Ising model on the square lattice of alternating rows, with J₁, J₁′, J₁″, Y and h

The infinite square lattice of alternating rows consists of the integer points (x, y), of type A for even y and B for odd y, with metric R² = x² + y². Each site has a spin σ = ±1, and H = Σ J σᵢσⱼ + Σ Y σᵢσⱼσₖσₗ − Σ h σᵢ, counting each pair once, with couplings labelled by symmetry class. Y acts on every image of the square (0,0), (1,0), (0,1), (1,1) (1 per site).

class | R² | example | pairs per site
1 | 1 | (0,0) to (0,1), A–B | 1
1′ | 1 | (0,0) to (1,0), A–A | 1/2
1″ | 1 | (0,1) to (1,1), B–B | 1/2

Bound the ground-state energy per site, E₀, for (J₁, J₁′, J₁″, Y, h) = (4, 4, 3, 2, 12), (3, −3, 2, 1, 8) and (3, −3, 1, −1, 1).

With spatial averages M = ⟨σ⟩, C = ⟨σᵢσⱼ⟩ and U = ⟨σᵢσⱼσₖσₗ⟩, the energy per site is E = J₁C₁ + (1/2)J₁′C₁′ + (1/2)J₁″C₁″ + YU − (1/2)hM_A − (1/2)hM_B. An inequality that holds in every state of a small cluster can be averaged over all the cluster's symmetry images. That makes it a linear constraint on these moments in any configuration, periodic or not. Below, a, b, c, … are the values on a cluster's sites, in order, and brackets give the classes of their pairs. Each step adds a constraint that the last optimum violates, and minimizes E again. The steps were picked from a wider search, with the final certificate known.

For (4, 4, 3, 2, 12), E = −6M_A − 6M_B + 4C₁ + 2C₁′ + (3/2)C₁″ + 2U. Term by term, E ≥ −43/2 at the moments (M_A, M_B, C₁, C₁′, C₁″, U) = (1, 1, −1, −1, −1, −1).
On the pair a (0,0), b (0,1) [types AB; in class 1], L₁ = ⟨(1−a)(1−b)⟩ = 1 − M_A − M_B + C₁ ≥ 0. It was −2 at the last optimum; now linear programming gives E ≥ −27/2 at (1, 1, 1, −1, −1, −1).
On (0,0), (1,0) [types AA; in class 1′], L₂ = ⟨(1−a)(1−b)⟩ = 1 − 2M_A + C₁′ ≥ 0. It was −2; now E ≥ −23/2 at (0, 1, 0, −1, −1, −1).
On (0,1), (1,1) [types BB; in class 1″], L₃ = ⟨(1−a)(1−b)⟩ = 1 − 2M_B + C₁″ ≥ 0. It was −2; now E ≥ −19/2 at (0, 0, −1, −1, −1, −1).
On the square a (0,0), b (1,0), c (0,1), d (1,1) [types AABB], add these lines, whose means follow the arrows:
  ac + bd → 2C₁
  abcd → U
Over 2⁴ states the least sum is −1, so L₄ = 1 + 2C₁ + U ≥ 0. It was −2; now E ≥ −17/2 at (0, 1, 0, −1, 1, −1).
The certificate is E + 17/2 = 3L₁ + (3/2)L₂ + (3/2)L₃ + (1/2)L₄ + (1/2)(1 + C₁′) + (3/2)(1 + U), in which no term is negative. From above, a search of periodic cells suggests σ = −1 only where 2x + y ≡ 0 mod 4 (4-site cell). Per cell 2 of 4, 2 of 2 and 0 of 2 pairs are antiparallel, which matches the optimum, so E₀ = −17/2.
Relative to the ordering energy (a uniformly random configuration’s energy minus this one’s), 17/2, the gap went 153%, 59%, 35%, 12%, 0, and dropping one constraint reopens it to 24% (L₁), 35% (L₂), 35% (L₃) or 12% (L₄). For general couplings the multipliers are (h − 2J₁″)/2 on L₁, J₁″/2 on L₂, J₁″/2 on L₃, (2J₁ + 2J₁″ − h)/4 on L₄, (J₁′ − J₁″)/2 on (1 + C₁′) and (4Y + h − 2J₁ − 2J₁″)/4 on (1 + U). Varying h alone, the proof holds for 6 ≤ h ≤ 14. Below 6 the structure is beaten by σ = −1 only where x + y ≡ 0 mod 2 (4-site cell), with moments (0, 0, −1, −1, −1, 1).

For (3, −3, 2, 1, 8), E = −4M_A − 4M_B + 3C₁ − (3/2)C₁′ + C₁″ + U. With L₁ to L₄, E ≥ −15/2 at (1, 0, 0, 1, −1, −1).
The certificate is E + 15/2 = 3L₁ + (1/2)L₃ + (1 − M_A) + (3/2)(1 − C₁′) + (1/2)(1 + C₁″) + (1 + U). Take σ = −1 only where 2x + y ≡ 1 mod 4 (4-site cell). Per cell 2 of 4, 0 of 2 and 2 of 2 pairs are antiparallel, which matches the optimum, so E₀ = −15/2.
Relative to the ordering energy, 15/2, dropping one constraint reopens the gap to 40% (L₁) or 13% (L₃). The simpler choice of σ = +1 everywhere has moments (1, 1, 1, 1, 1, 1), so the certificate's nonzero terms are 1 + C₁″ = 2 and 1 + U = 2, and it lies (1/2)·2 + 2 = 3 above the lower bound.

For (3, −3, 1, −1, 1), E = −(1/2)M_A − (1/2)M_B + 3C₁ − (3/2)C₁′ + (1/2)C₁″ − U. With L₁ to L₄, E ≥ −6 at (1, −1, −1, 1, −1, 1).
On the square a (1,0), b (0,0), c (0,1), d (1,1) [types AABB; bc, da in class 1; ab in 1′; cd in 1″], one of a = b, b ≠ c, c ≠ d, d ≠ a must fail. Their failure rates obey (1 − C₁′)/2 + 2(1 + C₁)/2 + (1 + C₁″)/2 ≥ 1, or L₅ = 2 + 2C₁ − C₁′ + C₁″ ≥ 0. It was −2; now E ≥ −5 at (1, −1, −1, 1, 1, 1).
The certificate is E + 5 = (1/2)L₁ + (1/2)L₅ + (3/2)(1 + C₁) + (1 − C₁′) + (1 − U). Take σ = −1 on type A and σ = +1 on type B. Per cell 2 of 2, 0 of 1 and 0 of 1 pairs are antiparallel, and the moments are (−1, 1, −1, 1, 1, 1), so E₀ = −5.
Relative to the ordering energy, 5, the gap went 20%, 0, and dropping one constraint reopens it to 20% (L₁) or 20% (L₅).

The searches whose results were kept took 0.4 s.